Raising a 2-RDM bound without knowing the answer: 9 electrons in 7 orbitals of TiCl(CN)₃⁻ with its C7–N8 bond stretched to 1.85 Å

TiCl(CN)₃⁻, tetrahedral at the metal, with its C7–N8 bond stretched from 1.17 to 1.85 Å. Bond lengths in Å: Ti–C7 2.05. We keep 9 electrons in 7 delocalized ROHF/6-31G orbitals of the doublet, named by their main parts, and freeze the other 70. Filled in the mean field: 1 = σ(Ti–C7) + σ(C7–N8), 2 = σ(Ti–C7) − σ(C7–N8), 3 = p(N8), 4 = pz(C7). Half filled: 5 = d(Ti). Empty: 6 = p(C7), 7 = σ*(C7–N8).

H = Σ h_pq E_pq + ½ Σ (pq|rs)(E_pq E_rs − δ_qr E_ps), where E_pq = a_p†a_q + b_p†b_q, and a and b annihilate up and down electrons. Our bounds are for this finite model, defined by these rounded integrals, with h_pq = h_qp, (pq|rs) = (qp|rs) = (rs|pq) and all others zero. Repulsion integrals under 5 were replaced by their mean field. All energies are in millihartree.
h11 = −3696, h22 = −3476, h33 = −3051, h44 = −3100, h55 = −2167, h66 = −3251, h77 = −3289, h12 = 90, h15 = 2, h17 = −106, h25 = 5, h27 = 80, h35 = 1, h36 = −65, h56 = 196, h57 = −2, h67 = −10
(11|11) = 520, (11|22) = 454, (11|33) = 310, (11|44) = 460, (11|55) = 256, (11|66) = 525, (11|77) = 475, (22|22) = 474, (22|33) = 404, (22|44) = 394, (22|55) = 248, (22|66) = 430, (22|77) = 496, (33|33) = 631, (33|44) = 282, (33|55) = 142, (33|66) = 297, (33|77) = 478, (44|44) = 441, (44|55) = 255, (44|66) = 453, (44|77) = 410, (55|55) = 661, (55|66) = 259, (55|77) = 201, (66|66) = 580, (66|77) = 459, (77|77) = 586
(12|12) = 114, (13|13) = 12, (14|14) = 82, (16|16) = 95, (17|17) = 73, (23|23) = 22, (24|24) = 21, (26|26) = 19, (27|27) = 149, (36|36) = 36, (37|37) = 21, (46|46) = 22, (47|47) = 20, (56|56) = 18, (67|67) = 28
(11|12) = 27, (11|17) = 51, (11|27) = −89, (11|35) = −5, (11|36) = 43, (11|56) = −37, (22|12) = −19, (22|17) = −5, (22|56) = −26, (33|12) = −111, (33|17) = −43, (33|27) = 146, (33|35) = 19, (33|36) = −88, (33|56) = −22, (33|67) = 5, (44|12) = 28, (44|17) = 45, (44|27) = −73, (44|36) = 34, (44|56) = −27, (55|12) = 70, (55|17) = −9, (55|25) = −5, (55|27) = −56, (55|35) = −10, (55|36) = 20, (55|56) = 67, (66|12) = 39, (66|17) = 65, (66|27) = −100, (66|35) = −7, (66|36) = 56, (66|56) = −43, (77|12) = −77, (77|17) = 26, (77|27) = 30, (77|35) = 6, (77|36) = −14, (77|56) = −34
(12|17) = −20, (12|27) = −82, (12|35) = −8, (12|36) = 31, (13|16) = 23, (13|23) = −12, (13|37) = −8, (13|67) = 12, (14|24) = 14, (14|47) = 20, (15|16) = −15, (15|26) = −5, (16|25) = −8, (16|26) = 19, (16|37) = 7, (16|67) = 31, (17|27) = −56, (17|36) = 28, (17|56) = −7, (23|37) = 18, (23|67) = −11, (24|47) = −6, (25|26) = −5, (26|37) = −5, (26|67) = −7, (27|35) = 11, (27|36) = −58, (27|56) = 6, (35|36) = −6, (36|56) = −5

We want a good lower bound on the energy E of the lowest doublet, and will compare with a trial state only at the end. The variational 2-RDM (two-electron reduced density matrix) lower bound, or bootstrap, is a semidefinite program. Its unknowns are the one- and two-body moments (expectation values), and it minimizes ⟨H⟩ under conditions that the true state meets. The moments that it finds, the minimizer, need not be those of any state. They can be taken real, and averaged over spin rotations and the changes of orbitals' signs that leave H unchanged. For an open shell, averaging over rotations makes the program smaller but the bound weaker. We start with the sum rules ⟨N⟩ = 9, ⟨E_pq N⟩ = 9⟨E_pq⟩ and ⟨S²⟩ = ¾, and with ⟨O†O⟩ ≥ 0 for every O that removes two electrons (the P condition), adds two (Q) or moves one (G). At each step we try further conditions, going on to larger ones, up to a limit, if none gains much. We shortlist them by their results, and from that list keep the cheapest that gains at least two thirds as much as the best.

For orbital 1, say, α1 = a1†a1, β1 = b1†b1, α1′ = 1 − α1, n1 = E11, m1 = 2 − n1, S1 is its spin, and z1, s1 and d1 project on zero, single and double occupation. Numbers are computed in floating point unless they are called proved. Proved bounds are rounded outwards. Unproved energies and gains can be off by 1 in their last digit, as we round them so that they add up. Working uses the printed numbers, an expectation value given without working uses the unrounded moments, and a 0 may be a small number rounded.

Step 1. P, Q and G give −16309.688. We show a few of the moments, rounded, in units of 10⁻⁴.
moment | meaning | minimizer
n6 | electrons in p(C7) | 3165
m4 | holes in pz(C7) | 2712
n7 | electrons in σ*(C7–N8) | 1001
m4n6 | holes in pz(C7) times electrons in p(C7) | 2483
m2n7 | holes in orbital 2 times electrons in σ*(C7–N8) | 1343
m3n6 | holes in p(N8) times electrons in p(C7) | 968
S5·S6 | spin correlation of d(Ti) and p(C7) | −1960
S4·S6 | spin correlation of pz(C7) and p(C7) | 554
S3·S6 | spin correlation of p(N8) and p(C7) | −431
E72E63 | electrons from orbital 2 to σ*(C7–N8) and from p(N8) to p(C7) | 3092
E72² | a pair from orbital 2 to σ*(C7–N8) | −2596
E63 | an electron from p(N8) to p(C7) | 2029

Erdahl's T2 condition is ⟨O†O + OO†⟩ ≥ 0 for any sum O of products of a creator followed by two annihilators. The three-body terms cancel. The negative eigenvalues of the whole T2 matrix, over spin orbitals, add up to −14899 in those units, with most weight on products of the orbitals 6†56 (5%), 1†17 (3%), 5†46 (3%) and 6†27 (3%).

To find the numbered tests, we scan thousands of simple inequalities at the minimizer, and pick a few that it breaks, favouring short ones with a large estimated gain.

(1) An odd number of electrons in orbitals 1, 2 and 7 leaves a net spin. With Y = m1 + m2 − n7 − 1 and T = S1 + S2 + S7, Y + 2Tz is odd, so its square is at least 1, and averaging over rotations gives 3Y² + 4T² ≥ 3.
⟨Y²⟩ = ⟨1 − m1 − m2 + 3 n7 + 2 z1 + 2 z2 + 2 d7 + 2 m1m2 − 2 m1n7 − 2 m2n7⟩ = 10000 − 333 − 865 + 3(1001) + 2(142) + 2(203) + 2(337) + 2(250) − 2(611) − 2(1343) = 9761
⟨T²⟩ = ⟨¾ s1 + ¾ s2 + ¾ s7 + 2 S1·S2 + 2 S1·S7 + 2 S2·S7⟩ = ¾(49) + ¾(459) + ¾(328) + 2(−15) + 2(−6) + 2(−278) = 29
⟨3Y² + 4T² − 3⟩ = 3(9761) + 4(29) − 30000 = −601, which is impossible.

(2) W = 5 S2·S7 − 3 S3·S7 vanishes unless σ*(C7–N8) has an unpaired electron. If only orbital 2 has one too, W ≥ −15/4, and if only 3 has, W ≥ −¾. If both have, W is ½ in the quartet and −4 or 3 in the doublets. So W ≥ −4 s7.
⟨4 s7 + 5 S2·S7 − 3 S3·S7⟩ = 4(328) + 5(−278) − 3(82) = −324, which is impossible.

T2′ extends T2 by letting each of its two squares add its own single annihilators, on any of the same orbitals, to O. Braces limit O to some orbitals. Three sets in braces give the orbitals for each of O's three factors. We can ask that a few orbitals have a positive reduced density matrix, with only the electron numbers and spins that the other orbitals can complete. Its higher moments are new unknowns, shared with any other condition on those orbitals.
A condition's cost is its number of Lagrange multipliers: one for an equation or inequality, and r(r + 1)/2 for each spin block with r rows, which makes 3724 for P, Q and G. Its least eigenvalue is that of its matrix at the current minimizer, in the moments' units, with a row for each distinct product of operators. Its gain is the rise in the bound when we add it and solve again. A density matrix has a row for each allowed state. Higher moments are chosen to make the least eigenvalue as large as possible, even where kept conditions share them.
To search for good orbitals for a type of condition, we estimate the gains of many choices, solve with up to three of the most promising, and list the best. Other candidates may just take the orbitals of a numbered test. In all we solve with 11 conditions, and list 7.
condition | cost | least eigenvalue | gain
(2) alone | 1 | – | 0.278
(1) alone | 1 | – | 0.177
density matrix of {1,6,7} | 104 | −5.1 | 1.580
density matrix of {1,2,7} | 104 | −4.1 | 1.111
density matrices of {1,2,7}, {1,6,7} and {3,5,6} | 312 | −6.6 | 3.925
T2 on {1,2,7} | 423 | −44 | 0.809
T2′ on {1,2,7}†{1,2}{1,7} | 423 | −32 | 0.879
We keep the density matrices of {1,2,7}, {1,6,7} and {3,5,6}, and the bound rises to −16305.763.

Step 2. From here on we mostly pick moments that have changed a lot, or that a test below depends on.
moment | meaning | last minimizer | minimizer
m4 | holes in pz(C7) | 2712 | 2220
S5·S6 | spin correlation of d(Ti) and p(C7) | −1960 | −1501
E72² | a pair from orbital 2 to σ*(C7–N8) | −2596 | −2709
E32E76 | electrons from orbital 2 to p(N8) and from p(C7) to σ*(C7–N8) | 481 | 501
E71E27 | electrons from orbital 1 to σ*(C7–N8) and from σ*(C7–N8) to orbital 2 | −217 | −279

T1 is like T2, but for products of three annihilators. The negative eigenvalues of T1 add up to −1413, led by 257 (14%), 367 (7%), 366 (7%) and 127 (6%). Those of T2 add up to −8744, led by 6†27 (4%), 6†56 (3%), 7†57 (3%) and 5†27 (3%).

(3) This tests the amplitude for moving two electrons from orbital 2 and p(C7) to p(N8) and σ*(C7–N8) with the T2 operators u = b7†a2a7, v = b6†a3a7 and w = b7†a1a7, writing (u,v) for ⟨u†v + vu†⟩.
(u,u) = ⟨α2α7β7′ + α2′α7′β7⟩ = ⟨½ n7 − d7 + ⅔ S2·S7⟩ = ½(1002) − 319 + ⅔(−261) = 8
(v,v) = ⟨α3β6′α7 + α3′β6α7′⟩ = ⟨½ n7 + ¼ m3n6 − ¼ m3n7 − ¼ n6n7 + ⅓ S3·S6 + ⅓ S3·S7 + ⅓ S6·S7⟩ = ½(1002) + ¼(947) − ¼(528) − ¼(610) + ⅓(−468) + ⅓(87) + ⅓(−81) ≈ 299
(w,w) = ⟨α1α7β7′ + α1′α7′β7⟩ = ⟨½ n7 − d7 + ⅔ S1·S7⟩ = ½(1002) − 319 + ⅔(−7) ≈ 177
(u,v) = ⟨−a3†b7†b6a2⟩ = ⟨−⅓ E32E76 − ⅙ E72E36⟩ = −⅓(501) − ⅙(−585) = −69.5
(u,w) = ⟨a2†a1α7 − a2†a1β7⟩ = ⟨−⅙ E21n7 − ⅓ E71E27⟩ = −⅙(391) − ⅓(−279) ≈ 27.8
(v,w) = ⟨−a3†b7†b6a1⟩ = ⟨−⅓ E31E76 − ⅙ E71E36⟩ = −⅓(−183) − ⅙(262) ≈ 17.3
For O = 5u + v − w, (O,O) = 25(8) + 299 + 177 + 10(−69.5) − 10(27.8) − 2(17.3) ≈ −332, which is impossible.

We solve with 24 conditions, and list 12.
condition | cost | least eigenvalue | gain
(3) with any coefficients | 6 | −13 | 0.085
T2 on {6,7}†{7}{1,2,3} | 99 | −19 | 0.095
density matrix of {1,6,7} | 104 | 0.12 | 0.000
T1 on {1,2,5,6} | 220 | −34 | 0.136
density matrices of {1,2,5}, {2,3,7}, {2,5,7} and {5,6,7} | 416 | −8.9 | 0.612
T2′ on {2,3,7} | 606 | −25 | 0.058
density matrix of {1,2,5,6} | 847 | −1.7 | 1.055
density matrices of {1,2,4,7} and {1,2,5,6} | 1694 | −1.7 | 1.978
T2′ on {1,2,3,6,7}†{2,7}{1,2,3} | 2470 | −46 | 0.563
T1 on {1,2,3,5,6,7} | 2695 | −134 | 0.992
T2′ on {1,2,4,7} | 2928 | −35 | 0.490
T2′ on {1,2,3,5,6,7}†{1,2,5}{1,2,7} | 5322 | −137 | 1.069
The last addition has cut the gain of the density matrix of {1,6,7} from 1.580 to 0.000. We keep the density matrices of {1,2,4,7} and {1,2,5,6}, and the bound rises to −16303.785.

Step 3.
moment | meaning | last minimizer | minimizer
m4 | holes in pz(C7) | 2220 | 1604
n6 | electrons in p(C7) | 2752 | 2292
S5·S6 | spin correlation of d(Ti) and p(C7) | −1501 | −1118
E72 | an electron from orbital 2 to σ*(C7–N8) | 1043 | 1086
E62E73 | electrons from orbital 2 to p(C7) and from p(N8) to σ*(C7–N8) | −928 | −1046

The negative eigenvalues of T1 add up to −1226, led by 257 (17%), 357 (9%), 267 (7%) and 367 (7%). Those of T2 add up to −5978, led by 7†57 (6%), 5†27 (5%), 6†56 (4%) and 7†56 (4%).

Three-positivity is ⟨O†O⟩ ≥ 0 for every O with terms of degree one and three, with the three-body moments as new unknowns.
We solve with 7 conditions, and list 4.
condition | cost | least eigenvalue | gain
T2′ on {2,3,6,7} | 2928 | −52 | 0.248
T2′ on {1,2,3,5,6,7}†{1,2,5}{1,2,7} | 5322 | −105 | 0.384
three-positivity on {2,3,6,7} | 5732 | −28 | 0.687
all of T1 | 6958 | −104 | 1.279
We keep all of T1, and the bound rises to −16302.506.

Step 4.
moment | meaning | last minimizer | minimizer
m4 | holes in pz(C7) | 1604 | 1168
S4·S5 | spin correlation of pz(C7) and d(Ti) | −212 | −146
S4·S7 | spin correlation of pz(C7) and σ*(C7–N8) | −13 | −10
S5·S6 | spin correlation of d(Ti) and p(C7) | −1118 | −793
E61² | a pair from orbital 1 to p(C7) | −1323 | −1382

The negative eigenvalues of T2 add up to −1953, led by 6†56 (5%), 3†16 (4%), 6†27 (3%) and 1†17 (3%).

(4) While pz(C7) holds one electron, the other orbitals have spin 0 or 1, to make ½ in all. Then S4·S = ½(S² + S4² − (S − S4)²) is ¾ or −¼. So S4·S ≤ ¾ s4.
⟨S4·S⟩ = ⟨¾ s4 + S1·S4 + S2·S4 + S3·S4 + S4·S5 + S4·S6 + S4·S7⟩ = ¾(1039) + (−5) + 1 + (−6) + (−146) + 225 + (−10) ≈ 838
⟨¾ s4 − S4·S⟩ = ¾(1039) − 838 ≈ −59, which is impossible.

We solve with 8 conditions, and list 7.
condition | cost | least eigenvalue | gain
(4) alone | 1 | – | 0.047
(4) for every choice of orbitals | 7 | – | 0.047
density matrices of {1,2,3}, {1,3,4}, {1,3,5} and {2,3,7} | 416 | −0.79 | 0.064
three-positivity on {1,2,6,7} | 5732 | −7.7 | 0.464
T2 on {1,2,3,6,7} | 9150 | −26 | 0.446
T2′ on {1,2,3,6,7} | 10455 | −36 | 1.378
T2 on {1,2,3,5,6,7}†{1,3,7}{1,2,3,5,6,7} | 15831 | −36 | 0.946
We keep T2′ on {1,2,3,6,7}, and the bound rises to −16301.128.

Step 5.
moment | meaning | last minimizer | minimizer
m3 | holes in p(N8) | 930 | 822
m4 | holes in pz(C7) | 1168 | 1590
S5·S6 | spin correlation of d(Ti) and p(C7) | −793 | −1020
E65 | an electron from d(Ti) to p(C7) | −591 | −763
E32E76 | electrons from orbital 2 to p(N8) and from p(C7) to σ*(C7–N8) | 437 | 380

The negative eigenvalues of T2 add up to −1291, led by 6†56 (11%), 7†27 (4%), 3†35 (4%) and 7†57 (3%).

(5) This tests the spins and occupations of p(N8), d(Ti) and p(C7) with the T2 operators u = b6†a5a6, v = b3†a3a5, w = b3†a3a6 and x = b4†a4a5.
(u,u) = ⟨α5α6β6′ + α5′α6′β6⟩ = ⟨½ n6 − d6 + ⅔ S5·S6⟩ = 273
(v,v) = ⟨α3β3′α5 + α3′β3α5′⟩ = ⟨½ m3 − z3 + ⅔ S3·S5⟩ = 415
(w,w) = ⟨α3β3′α6 + α3′β3α6′⟩ = ⟨½ m3 − z3 + ⅔ S3·S6⟩ = 37
(x,x) = ⟨α4β4′α5 + α4′β4α5′⟩ = ⟨½ m4 − z4 + ⅔ S4·S5⟩ = 597
(u,v) = ⟨a3†b6†b3a6⟩ = ⟨−⅔ S3·S6⟩ = 323
(u,w) = ⟨−a3†b6†b3a5⟩ = ⟨⅙ E65m3 − ⅓ E63E35⟩ = 66
(u,x) = ⟨a4†b6†b4a6⟩ = ⟨−⅔ S4·S6⟩ = −199
(v,w) = ⟨−a6†a5α3′ + a6†a5β3′⟩ = ⟨⅙ E65m3 − ⅓ E63E35⟩ = 66
(v,x) = ⟨−a3†b4†b3a4⟩ = ⟨⅔ S3·S4⟩ = −3
(w,x) = 0
For O = 4u − 3v − w + x, (O,O) = 16(273) + 9(415) + 37 + 597 − 24(323) − 8(66) + 8(−199) + 6(66) − 6(−3) − 2(0) = −721, which is impossible.

We solve with 7 conditions, and list 6.
condition | cost | least eigenvalue | gain
(5) alone | 1 | – | 0.093
(5) with any coefficients | 10 | −30 | 0.106
three-positivity on {3,4,5,6} | 5732 | −37 | 0.392
T2 on {1,2,3,5,6,7}†{1,3,7}{1,2,3,5,6,7} | 15831 | −17 | 0.321
T2 on {1,2,3,5,6,7} | 27531 | −39 | 0.679
T2′ on {1,2,3,5,6,7}†{2,3,5,6,7}{1,2,3,5,6,7} | 28848 | −61 | 1.538
We keep T2′ on {1,2,3,5,6,7}†{2,3,5,6,7}{1,2,3,5,6,7}, and the bound rises to −16299.590.

Step 6.
moment | meaning | last minimizer | minimizer
m4 | holes in pz(C7) | 1590 | 852
n6 | electrons in p(C7) | 2184 | 1625
S5·S6 | spin correlation of d(Ti) and p(C7) | −1020 | −578
E72 | an electron from orbital 2 to σ*(C7–N8) | 1023 | 1025
E61² | a pair from orbital 1 to p(C7) | −1311 | −1371

The negative eigenvalues of T2 add up to −95, led by 6†56 (42%), 3†35 (19%), 7†27 (6%) and 2†27 (4%).

We solve with 5 conditions, and list 4.
condition | cost | least eigenvalue | gain
density matrix of {3,4,5,6} | 847 | −1.6 | 0.298
T2 on {1,2,3,5,6,7} | 27531 | 0 | 0.000
T2′ on {1,2,3,4,6,7} | 30201 | −19 | 0.246
T2′ on {1,2,3,5,6,7} | 30201 | −1.2 | 0.056
We keep the density matrix of {3,4,5,6}, and the bound rises to −16299.292.

We stop here, as the conditions' gains have become small next to their total so far.

How much is still missing? The bound has risen by 10.396, while the sum of T2's negative eigenvalues, in units of 10⁻⁴, has gone from −14899 to −20. But that sum can't see what T2 itself misses, so a small one doesn't mean a small gap. To know, we need an upper bound.
A configuration lists the number of electrons in each orbital. The upper bound comes from a trial state, here the lowest doublet eigenvector, at −16297.849. Its main configurations, with their weights rounded down, are 2222100 88.6%, 2212110 3.5%, 2112111 2.9%, 2022102 1.6%, 0222120 0.56%, 1122102 0.40%. So the gap was 11.839 and is now 1.443, with 88% of it closed.

These six additions cost 49114. Leaving out each addition in turn would lose 0.000, 0.185, 0.176, 0.000, 1.285 and 0.298. So T2′ on {1,2,3,6,7}, for one, could now be dropped. For comparison, P, Q and G would leave 7.931 with all of T1 at a cost of 6958, or 1.217 with all of T2′ at a cost of 74781.

For the member of the multiplet with Sz = S, which S₊ annihilates, instead of the average over rotations, P, Q and G alone would cost 10675 and leave an energy gap of 8.433.

For the conditions that we kept, the Lagrange multipliers write H as a constant plus terms with nonnegative expectation values (a sum-of-squares certificate, too long to print). Rounding them and the trial state, checking in exact arithmetic and rounding the result outwards proves −16299.292 ≤ E ≤ −16297.848.
Evaluating the certificate in the trial state shows where the remaining gap is, rounded so as to add up: 0.013 in P, 0.054 in Q, 0.507 in G, 0.012 in the density matrices of {1,2,7}, {1,6,7} and {3,5,6}, 0.103 in the density matrices of {1,2,4,7} and {1,2,5,6}, 0.100 in all of T1, 0.590 in T2′ on {1,2,3,5,6,7}†{2,3,5,6,7}{1,2,3,5,6,7} and 0.064 in the density matrix of {3,4,5,6}. The other condition has under 0.001.